Jaynes–Cummings–Hubbard model on the three-leg ladder at filling 1

Each site of the infinite three-leg ladder (A sites on the middle leg, B sites on the outer two) holds any number of photons a, and one two-level atom with lowering operator σ, so that n = a†a + σ†σ counts excitations. An A site (1/3 of all) has 2 middle bonds and 2 rung bonds, and a B site has 2 outer bonds and 1 rung bond.
H = −Σ_middle K_ij − Σ_outer K_ij − Σ_rung K_ij + Σ u_i, with K_ij = a_i†a_j + h.c. and u = 20σ†σ − 40(a†σ + σ†a).
Bound e, the lowest energy per site at mean density ⟨n⟩ = 1.

Bounds and percentage ranges are rounded outwards (lower ends down, upper ends up), and the tail's coefficients down. Gaps and other percentages come from the printed numbers.

Anderson's bound writes H as a sum of overlapping cluster Hamiltonians h, each at least its lowest level. A chemical potential handles the density: replacing u by v = u + 24n shifts e by 24. Each h conserves N = Σ n, so small N can be diagonalized (levels at or near the minimum are rounded down, to certified floors). For the tail of large N, h is bounded by a sum of one-site floors, since ±K_ij ≤ n_i + n_j, and a tangent to the lower polariton, 10 − √(100 + 1600n), gives u ≥ −2601/122 − (800/61)n.
A middle bond has h = −K₁₂ + ¼(v₁ + v₂). On |σ, σ⟩, |a, σ⟩, |a, a⟩, |aσ, 0⟩, |a², 0⟩ (symmetrized) it is [22, −10√2, 0, 0, 0; −10√2, 17, −10√2, −1, 0; 0, −10√2, 12, 0, −2; 0, −1, 0, 17, −10√2; 0, 0, −2, −10√2, 12]. For N = 0…3 the lowest levels are 0, −2.44, −4.082, −3.487. For whole n the floor is (105/61)n − 5.33 ≥ 1.7n − 5.33 on each end, so h ≥ 1.7N − 10.66, which is at least −3.86 from N = 4 on.
An outer bond has h = −K₁₂ + (1/3)(v₁ + v₂). For N = 0…3 the lowest levels are 0, −3.04, −5.1858, −3.993. For whole n the floor is (481/183)n − 867/122 ≥ 2.6n − 867/122 on each end, so h ≥ 2.6N − 867/61, which is at least −3.8132 from N = 4 on.
A rung bond, from A to B, has h = −K₁₂ + ¼v₁ + (1/3)v₂. For N = 0…4 the lowest levels are 0, −2.81, −4.6282, −3.774, −2.214. For whole n the floor is (105/61)n − 5.33 ≥ 1.7n − 5.33 on A and (481/183)n − 867/122 ≥ 1.7n − 867/122 on B, so h ≥ 1.7N − 12.437, which is at least −3.937 from N = 5 on.
So e ≥ −24 + 1/3 × (−4.082) + 2/3 × (−5.1858) + 2/3 × (−4.6282) ≥ −31.904.

For the star of bonds around an A site, let h be 0.66u + 16.4n at the centre, plus the mean of 0.17u + 4.8n − K over its 2 middle neighbours, plus the mean of 0.18u + 5.2n − 0.9K over its 2 rung neighbours. For N = 0…8 the lowest levels are 0, −4.317, −4.769, −5.127, −5.385, −5.5235, −4.945, −4.223, −3.39, and none is below −2.464 from there to N = 20. For whole n the floor is (713/122)n − 14.071 ≥ 0.78n − 14.071 on the centre, (479/610)n − 1.8122 ≥ 0.78n − 1.8122 on each of 2 tips and 0.96967n − 1.9188 ≥ 0.78n − 1.9188 on each of 2 tips, so h ≥ 0.78N − 21.533, which is at least −5.153 from N = 21 on.
For the star of bonds around a B site, let h be 0.74u + 18.8n at the centre, plus the mean of 0.17u + 5.1n − K over its 2 outer neighbours, plus 0.085u + 2.65n − 0.55K for its rung neighbour. For N = 0…7 the lowest levels are 0, −4.399, −4.649, −4.797, −4.8133, −3.987, −3.023, −1.943, and none is below −0.760 from there to N = 17. For whole n the floor is 7.545n − 15.777 ≥ 0.93n − 15.777 on the centre, 0.93524n − 1.8122 ≥ 0.93n − 1.8122 on each of 2 tips and (601/610)n − 1.8122 ≥ 0.93n − 1.8122 on one tip, so h ≥ 0.93N − 21.2136, which is at least −4.4736 from N = 18 on.
The stars add up to H with u replaced by u + 26.5n, so e ≥ −26.5 + 1/3 × (−5.5235) + 2/3 × (−4.8133) ≥ −31.551.

Trial states bound e from above. The best Gutzwiller product of one-site states that was found has n = 1 on B, and n = 1 on A. On-site energy −31.231 and hopping 0 give e ≤ −31.231. Products of clusters of 2 sites, holding 1/2 of the middle bonds and 1/2 of the outer bonds, give −31.295. A pair gas starts from n = 1 everywhere, each site in its lowest state, with energy −31.231. Exciting a bond to the normalized first-order correction to its two sites costs Δ = 15.08, with matrix element τ = 1.399 on middle, outer and rung bonds. Let ψ be the square root of a distribution that excites disjoint bonds with weight y² each, y = 0.088, 0.089 and 0.088. As ψ ≥ 0 and no off-diagonal element of H is positive, other hops can be dropped, and a bond that is excited with probability w adds at most w(Δ − 2τ/y). The monomer–dimer recursion gives w ≥ 0.007347, 0.007624 and 0.007400. With 1/3, 2/3 and 2/3 bonds per site that adds at most −0.206, so e ≤ −31.437. Matrix-product states of bond dimension 2, 4, 8 and 12 give −31.314, −31.408, −31.455 and −31.457.

In the table, a cluster's bonds first have equal weights within a class, each with its share of its ends. Then each u, n and bond gets its own weight. The chemical potential is optimized for every entry. Sectors up to the listed N (lower for a row's smaller clusters) are certified one by one, on symmetric states, which hold the lowest level by Perron–Frobenius. An asterisk means that the tail's floor is reached, so a higher N could do better. Gaps from the reweighted bounds to −31.457 are relative to T = 0.476, the size of the hopping energy in the matrix-product state.
clusters | sites | N ≤ | states in the largest sector | e ≥ (equal) | e ≥ (reweighted) | gap | seconds
bonds | 2, 2, 2 | 18 | 72 | −31.904 | −31.899 | 93% | 0.3
pairs of adjacent bonds of one class | 3, 3, 3 | 16 | 529 | −31.728 | −31.703 | 52% | 3
4-rings | 4 | 13 | 2964 | −31.627 | −31.627 | 36% | 0.6
stars | 5, 4 | 19 | 48750 | −31.608* | −31.550* | 20% | 21

For the stars, leaving the weights of n, of u or of the bonds unoptimized gives −31.580, −31.590 or −31.560. With all weights free, also making equivalent sites agree on every P(n) up to n = 4 gives −31.542. Thus −31.542 ≤ e ≤ −31.457, and the Gutzwiller bound is too high by 47% to 66% of T.

With the hopping scaled by s, using reweighted 4-rings:
s | e ≥ | Gutzwiller e ≤
1/4 | −31.255 | −31.231
1/2 | −31.327 | −31.231
3/4 | −31.450 | −31.231
5/4 | −31.863 | −31.293
3/2 | −32.158 | −31.515
2 | −32.906 | −32.238
As e is concave in s, the true hopping energy at s = 1 is at least (−32.158 + 31.457)/0.5 = −1.402 and at most (−31.457 + 31.255)/0.75 < −0.269.